Handy–Bessis bounds for the potential −1/r − 0.5r³ + 0.25r⁶ (two dimensions, ℓ = 1)

A particle in two dimensions has H = p² + V(r), with V = −1/r − 0.5r³ + 0.25r⁶ and ħ = 2m = 1. Its angular momentum is ℓ = 1. Bound the lowest level of this sector, E₀.

Bounds, including derived ones, are rounded outwards (lower ones down, upper ones up). Widths come from the printed numbers.

The reduced radial function u obeys −u″ + Uu = Eu, with U = 0.75r⁻² − r⁻¹ − 0.5r³ + 0.25r⁶, and vanishes at the origin like r^(3/2). The lowest state has no node, so μₜ = ∫rᵗ Gu dr, with G = r^(3/2), are the moments of a positive measure. For a test function Gh, (H − E)Gh = GR with
  R = −h″ − 3r⁻¹h′ + (0.25r⁶ − 0.5r³ − r⁻¹ − E)h.
At E = E₀, ∫GRu dr = 0. Taking h = rᵗ gives
  0.25μₜ₊₆ − 0.5μₜ₊₃ − Eμₜ − μₜ₋₁ − t(t + 2)μₜ₋₂ = 0
With μ₀ = 1, in terms of E, μ₁, μ₋₁, μ₂, μ₃, μ₄ and μ₅,
  μ₆ = 4E + 4μ₋₁ + 2μ₃
  μ₇ = 4 + 4Eμ₁ + 12μ₋₁ + 2μ₄
  μ₈ = 32 + 4μ₁ + 4Eμ₂ + 2μ₅
  μ₉ = 8E + 60μ₁ + 8μ₋₁ + 4μ₂ + 4μ₃ + 4Eμ₃

Their Hankel matrix must be positive, also when weighted by r⁻¹. For instance,
  μ₄μ₆ − μ₅² = 4Eμ₄ + 2μ₃μ₄ + 4μ₄μ₋₁ − μ₅² ≥ 0
  μ₅μ₇ − μ₆² = −16E² − 16Eμ₃ + 4μ₅ − 32Eμ₋₁ + 4Eμ₁μ₅ − 4μ₃² − 16μ₃μ₋₁ + 2μ₄μ₅ + 12μ₅μ₋₁ − 16μ₋₁² ≥ 0
Where that fails, some h has R > 0, which the integral above forbids at E₀. At E = 1.4,
  h = r² − 5r + 6.4
  h′ = 2r − 5
  h″ = 2
  R = 0.25r⁸ − 1.25r⁷ + 1.6r⁶ − 0.5r⁵ + 2.5r⁴ − 3.2r³ − 1.4r² + 6r − 11.96 + 8.6r⁻¹
R is positive for r > 0, with minimum 0.17 at r ≈ 1.21. As h > 0 too, the local energy E + R/h exceeds E, and E₀ > 1.4 (Barta).
At E = 3.1,
  h = r⁴ − 7r³ + 15r² − 6.3r − 7.6
  h′ = 4r³ − 21r² + 30r − 6.3
  h″ = 12r² − 42r + 30
  R = 0.25r¹⁰ − 1.75r⁹ + 3.75r⁸ − 2.075r⁷ + 1.6r⁶ − 7.5r⁵ + 0.05r⁴ + 24.5r³ − 63.5r² + 109.53r − 90.14 + 26.5r⁻¹
R is positive for r > 0, with minimum 0.36 at r ≈ 1.73. Here h changes sign at r ≈ 2.16. Kept only where h < 0, so that hR < 0, the test function is a trial state of energy below E, so E₀ < 3.1.
The table has the best bounds found as more moments are used, each with an exactly checked h. Diagonalization guides the search for E. The interval's width is relative to the first excitation energy in this sector, E₁ − E₀ ≈ 7.67.

moments up to | matrix size | E₀ | width | seconds
r⁶ | 4 | none | — | 0.02
r⁸ | 5 | ≥ 1.7 | — | 0.04
r¹⁰ | 6 | [2.11, 2.95] | 0.11 | 0.05
r¹² | 7 | [2.42, 2.71] | 0.038 | 0.06
r¹⁴ | 8 | [2.534, 2.612] | 0.010 | 0.07
r¹⁶ | 9 | [2.550, 2.570] | 0.0026 | 0.1
r²⁰ | 11 | [2.5628, 2.56396] | 1.5×10⁻⁴ | 0.2
r²⁴ | 13 | [2.563715, 2.563770] | 7.2×10⁻⁶ | 0.2
r²⁸ | 15 | [2.5637547, 2.5637573] | 3.4×10⁻⁷ | 0.4

With moments up to r¹⁰: without the matrix weighted by r⁻¹, only E₀ ≥ 2.08 is found. Any positive factor may multiply both the measure and the test function, which changes the recursion. With moments up to r¹⁰, and factors scaled to the diagonalized state's size:

factor | E₀ | width
exp(−0.8r) | [2.30, 3.8] | 0.20
exp(−2r) | [1.7, 3.7] | 0.26
exp(−5r) | [1.7, 6.5] | 0.63
exp(−0.3r²) | [2.42, 3.2] | 0.10
exp(−0.8r²) | [2.16, 2.68] | 0.068
exp(−2r²) | [−2.0, 4.9] | 0.90

With the factor exp(−0.8r²),
  R = −h″ + (3.2r − 3r⁻¹)h′ + (0.25r⁶ − 0.5r³ − 2.56r² + 6.4 − r⁻¹ − E)h
  0.25μₜ₊₆ − 0.5μₜ₊₃ − 2.56μₜ₊₂ + [3.2(t + 2) − E]μₜ − μₜ₋₁ − t(t + 2)μₜ₋₂ = 0
At E = 2.52,
  h = r⁶ − 6r⁵ + 12.8r⁴ − 14r³ + 10.66r² − 4.34r + 7.16
  h′ = 6r⁵ − 30r⁴ + 51.2r³ − 42r² + 21.32r − 4.34
  h″ = 30r⁴ − 120r³ + 153.6r² − 84r + 21.32
  R = 0.25r¹² − 1.5r¹¹ + 3.2r¹⁰ − 4r⁹ + 3.105r⁸ + 7.875r⁷ − 0.898r⁶ − 89.77r⁵ + 146.3844r⁴ + 16.0104r³ − 201.9448r² + 168.6128r − 53.1592 + 5.86r⁻¹
R is positive for r > 0, with minimum 0.0079 at r ≈ 0.949. Also h > 0, so E₀ > 2.52.
At E = 2.7,
  h = r⁴ − 2r³ + 0.1r² + 0.5r − 4.3
  h′ = 4r³ − 6r² + 0.2r + 0.5
  h″ = 12r² − 12r + 0.2
  R = 0.25r¹⁰ − 0.5r⁹ + 0.025r⁸ − 0.375r⁷ − 2.635r⁶ + 5.07r⁵ + 15.994r⁴ − 26.73r³ − 9.982r² + 33.35r − 17.21 + 2.8r⁻¹
R is positive for r > 0, with minimum 0.046 at r ≈ 1.04. Here h changes sign at r ≈ 2.24, so E₀ < 2.7.

moments up to | E₀ with this factor | width | seconds
r⁶ | none | — | 0.03
r⁸ | [1.8, 4.0] | 0.29 | 0.05
r¹⁰ | [2.16, 2.68] | 0.068 | 0.06
r¹² | [2.530, 2.68] | 0.020 | 0.07
r¹⁴ | [2.549, 2.580] | 0.0040 | 0.09
r¹⁶ | [2.558, 2.5657] | 0.0010 | 0.1
r²⁰ | [2.56351, 2.56384] | 4.3×10⁻⁵ | 0.2
r²⁴ | [2.5637518, 2.563766] | 1.9×10⁻⁶ | 0.3
r²⁸ | [2.56375591, 2.56375649] | 7.6×10⁻⁸ | 0.4

E₀ is concave in the coefficient of r³ in V, with slope ⟨r³⟩. The same method gives E₀ ≥ 2.2144147 at −0.7 and E₀ ≥ 2.8900521 at −0.3. The chords to E₀ ≤ 2.56375649 at −0.5 put ⟨r³⟩ in [1.63, 1.75], and diagonalization gives 1.69.

Let E* be the lowest level for ℓ = 2. With test functions r^(5/2) exp(−0.8r²) h,
  R = −h″ + (3.2r − 5r⁻¹)h′ + (0.25r⁶ − 0.5r³ − 2.56r² + 9.6 − r⁻¹ − E)h
  0.25μₜ₊₆ − 0.5μₜ₊₃ − 2.56μₜ₊₂ + [3.2(t + 3) − E]μₜ − μₜ₋₁ − t(t + 4)μₜ₋₂ = 0
  μ₆ = −38.4 + 4E + 4μ₋₁ + 10.24μ₂ + 2μ₃
  μ₇ = 4 − 51.2μ₁ + 4Eμ₁ + 20μ₋₁ + 10.24μ₃ + 2μ₄
  μ₈ = 48 + 4μ₁ − 64μ₂ + 4Eμ₂ + 10.24μ₄ + 2μ₅
At E = 5,
  h = r⁴ − 7r³ + 15r² − 11r + 10
  h′ = 4r³ − 21r² + 30r − 11
  h″ = 12r² − 42r + 30
  R = 0.25r¹⁰ − 1.75r⁹ + 3.75r⁸ − 3.25r⁷ + 3.44r⁶ + 10.42r⁵ − 15.5r⁴ − 77.24r³ + 114.4r² + 46.2r − 123 + 45r⁻¹
R is positive for r > 0, with minimum 0.48 at r ≈ 1.46. Also h > 0, so E* > 5.
At E = 6,
  h = r⁴ + 10r³ − 24.5r² + 6r − 31.9
  h′ = 4r³ + 30r² − 49r + 6
  h″ = 12r² + 60r − 49
  R = 0.25r¹⁰ + 2.5r⁹ − 6.125r⁸ + r⁷ − 15.535r⁶ − 13.35r⁵ + 76.12r⁴ + 131.59r³ − 205.336r² − 144.7r + 173.16 + 1.9r⁻¹
R is positive for r > 0, with minimum 0.11 at r ≈ 1.08. Here h changes sign at r ≈ 2.28, so E* < 6.
Moments up to r²⁸ put E* in [5.61825717, 5.61825776], and E* − E₀ in [3.05450068, 3.05450185].